The lowest band of an electron near a hard edge in a reversing magnetic field

H = −∂²/∂x² + (−i∂/∂y − A(x))² acts in the continuum half-plane, with ψ = 0 at x = 0. The field B = A′ is 2 for 0 < x < 1, −1 for 1 < x < 2.5 and 1 for x > 2.5, and A(0) = 0. Enclose E, the bottom of the spectrum.

Bounds are rounded outwards (lower ones down, upper ones up), and the least values of G and the parabolas' minima are rounded down. Gaps come from the printed numbers.

Here A = 2x, −x + 3 and x − 2 in turn. For ψ = e^(iky)f(x), the potential for f is (A − k)², with lowest level E(k). The commutator of the two velocities gives H ≥ B ≥ −1. Keeping some kinetic energy, H ≥ −0.8775∂²/∂x² + 0.35B, a potential with steps 0.7, −0.35 and 0.35 whose spectrum starts above 0.277.

From above, take f = 5x − x² on 0 < x < 5, and 0 elsewhere.
x | ∫f² | ∫f′² | ∫Af² | ∫A²f²
0 to 1 | 181/30 | 49/3 | 53/6 | 292/21
1 to 2.5 | 921/20 | 9/2 | 33951/640 | 308841/4480
2.5 to 5 | 625/12 | 125/6 | 25625/384 | 269375/2688
The best k is ⟨A⟩ ≈ 1.2347, with energy 0.4000 + 1.7573 − 1.5245, so E ≤ 0.633.

At k = 1.2, for any continuous F, expanding ∫(f′ + Ff)² ≥ 0 bounds E(k) by the least of G = F′ − F² + (A − 1.2)².
x | F | G | least
0 to 0.25 | −2 + 2.96x | 0.4 + 7.04x − 4.7616x² | 0.400
0.25 to 0.5 | −1.63 + 1.48x | 0.2631 + 0.0248x + 1.8096x² | 0.382
0.5 to 0.75 | −1.47 + 1.16x | 0.4391 − 1.3896x + 2.6544x² | 0.407
0.75 to 1 | −1.11 + 0.68x | 0.8879 − 3.2904x + 3.5376x² | 0.410
1 to 1.25 | −0.67 + 0.24x | 3.0311 − 3.2784x + 0.9424x² | 0.405
1.25 to 1.5 | −0.87 + 0.4x | 2.8831 − 2.904x + 0.84x² | 0.417
1.5 to 1.75 | −0.93 + 0.44x | 2.8151 − 2.7816x + 0.8064x² | 0.416
1.75 to 2 | −0.93 + 0.44x | 2.8151 − 2.7816x + 0.8064x² | 0.416
2 to 2.25 | −0.77 + 0.36x | 3.0071 − 3.0456x + 0.8704x² | 0.397
2.25 to 2.5 | −0.41 + 0.2x | 3.2719 − 3.436x + 0.96x² | 0.400
2.5 to 2.75 | −0.41 + 0.2x | 10.2719 − 6.236x + 0.96x² | 0.382
2.75 to 3 | −0.96 + 0.4x | 9.7184 − 5.632x + 0.84x² | 0.382
3 to 3.25 | −1.32 + 0.52x | 9.0176 − 5.0272x + 0.7296x² | 0.385
3.25 to 3.5 | −1.45 + 0.56x | 8.6975 − 4.776x + 0.6864x² | 0.389
3.5 to 3.75 | −1.45 + 0.56x | 8.6975 − 4.776x + 0.6864x² | 0.389
3.75 to 4 | −1.3 + 0.52x | 9.07 − 5.048x + 0.7296x² | 0.400
above 4 | −3.22 + x | 0.8716 + 0.04x | 1.031
So E(1.2) ≥ 0.382, against an uncertified estimate of 0.581.

Outside −2.5 ≤ k ≤ 4.5, |A − k| ≥ 2.5 for 0 ≤ x ≤ 2.5. Any zero of A − k then has 2.5 magnetic lengths of uniform field on each side. Cut out with Neumann ends, that oscillator starts above 0.98|B|, and the potential is higher everywhere else, so E(k) ≥ 0.98. In between, E(k) − k² is a minimum of functions linear in k, so it's concave and lies above its chords. Fine step potentials bound E(k) at each node:
k | E(k) ≥ | parabola below E back to the last node (rounded) | its minimum
−2.5 | 12.570 | – | –
1 | 0.611 | k² − 1.9169k + 1.5279 | 0.609 at 0.96
1.2 | 0.581 | k² − 2.3500k + 1.9610 | 0.580 at 1.18
1.4 | 0.608 | k² − 2.4650k + 2.0990 | 0.579 at 1.23
2 | 0.892 | k² − 2.9267k + 2.7453 | 0.603 at 1.46
3.2 | 0.999 | k² − 5.1108k + 7.1137 | 0.583 at 2.56
4.5 | 0.999 | k² − 7.7000k + 15.3990 | 0.576 at 3.85
The weakest stretch, 3.2 to 4.5, gives E ≥ 0.576.

Finite elements at k = 1.202 give E ≤ 0.58128. Adding nodes where the bound is weakest, with each E(k) bounded to five places:
nodes | weakest k | lower | gap/max abs(B) | seconds
2 | 1.83 | −6.2 | 3.4 | 0.5
4 | 1.05 | −0.02 | 0.30 | 0.8
7 | 3.85 | 0.5773 | 0.0020 | 1
10 | 1.21 | 0.58117 | 5.5e-5 | 2
With 10 nodes, the parabolas stay above the unrounded upper bound outside [1.16, 1.24], so any minimizing k lies there.

At k = 1.202, ⟨x⟩ ≈ 2.48, ⟨(A − k)²⟩ ≈ 0.226 and E″ ≈ 1.5, and the regions hold 0.0478, 0.4620 and 0.4902 of the state (uncertified). The band dips at least 0.418 below the bulk Landau level 1.